Low levels of the attractive Hellmann potential, bounded by tangent power laws

In the continuum in three dimensions, H = −½∇² + V(r) in atomic units, with V(r) = −(1 + 10e^(−r))/r. A level (n,ℓ) has n radial nodes and angular momentum ℓ. Bound (0,0), (0,1), (1,0), (1,1), (0,3), (2,0), (1,2), (1,3) and (3,0), with errors relative to each level's binding energy.

Bounds are rounded outwards (lower ones down, upper ones up). Errors and gaps come from the printed numbers.

Here V′ = 1/r² + 10(1 + r)e^(−r)/r² is positive, and V″ = −2/r³ − 10(2 + 2r + r²)e^(−r)/r³. If V is a convex function of h(r), each tangent c + a h lies below V and bounds every level from below, by min–max. Concavity gives upper bounds. Any contact radius t is valid. The tables round the best t, and give the tangent's a and c, the level in the potential a h, and the bound that results. Errors are measured from the middle of the node count's intervals, in the last table.

For h = −1/r, rV″ + 2V′ = −10e^(−r) is negative, so V is concave in h. Then a = 1 + 10(1 + t)e^(−t) and c = 10e^(−t). The Coulomb levels give E ≤ c − 0.5a²/N², with N = n + ℓ + 1. This is best where t³V′ = t + 10t(1 + t)e^(−t) equals N².
level | N | t | a | c | level of a h | upper | error
(0,0) | 1 | 0.091 | 10.961 | 9.130 | −60.072 | −50.94 | 0.40%
(0,1) | 2 | 0.38 | 10.4373 | 6.839 | −13.617 | −6.77 | 4.6%
(1,0) | 2 | 0.38 | 10.4373 | 6.839 | −13.617 | −6.77 | 8.7%
(1,1) | 3 | 1.16 | 7.7713 | 3.1349 | −3.3552 | −0.220 | 76%
(0,3) | 4 | 16 | 1.00002 | 0.000001 | −0.031251 | −0.03125 | 0.38%
(2,0) | 3 | 1.16 | 7.771 | 3.135 | −3.355 | −0.22 | 80%
(1,2) | 4 | 16 | 1.000 | 1×10⁻⁶ | −0.03125 | −0.0312 | 46%
(1,3) | 5 | 25 | 1.00000 | 1×10⁻¹⁰ | −0.0200000 | −0.019999 | 0.47%
(3,0) | 4 | 16 | 1.000 | 1×10⁻⁶ | −0.0313 | −0.031 | 80%

From below, V ≥ −11/r gives E ≥ −60.5/N²: −60.5 for (0,0), −15.13 for (0,1), −15.13 for (1,0), −6.73 for (1,1), −3.79 for (0,3), −6.73 for (2,0), −3.79 for (1,2), −2.42 for (1,3) and −3.79 for (3,0).

A validated node count gives the true levels. They are shown with the gap between the best bounds above, the uncertified mean radius, and the local power 1 + rV″/V′ there:
level | E between | envelope gap | ⟨r⟩ | power
(0,0) | −51.145 and −51.144 | 19% | 0.137 | −1.01
(0,1) | −7.097 and −7.096 | 118% | 0.489 | −1.14
(1,0) | −7.418 and −7.417 | 113% | 0.581 | −1.19
(1,1) | −0.9318 and −0.9317 | 699% | 1.56 | −1.80
(0,3) | −0.031369 and −0.031368 | 12000% | 17.8 | −1.00
(2,0) | −1.115 and −1.114 | 584% | 1.61 | −1.83
(1,2) | −0.05804 and −0.05803 | 6480% | 9.77 | −1.05
(1,3) | −0.0200940 and −0.0200939 | 11900% | 31.2 | −1.00
(3,0) | −0.1572 and −0.1571 | 2390% | 5.10 | −2.16

Of the eight steps between these levels in order of energy, the envelopes prove (0,0) < (1,0) and (0,1) < (2,0). Concavity in −1/r itself (Baumgartner–Grosse–Martin) puts (1,0) below (0,1), (2,0) below (1,1) and (1,2) below (0,3), in fact by 0.32, 0.18 and 0.027.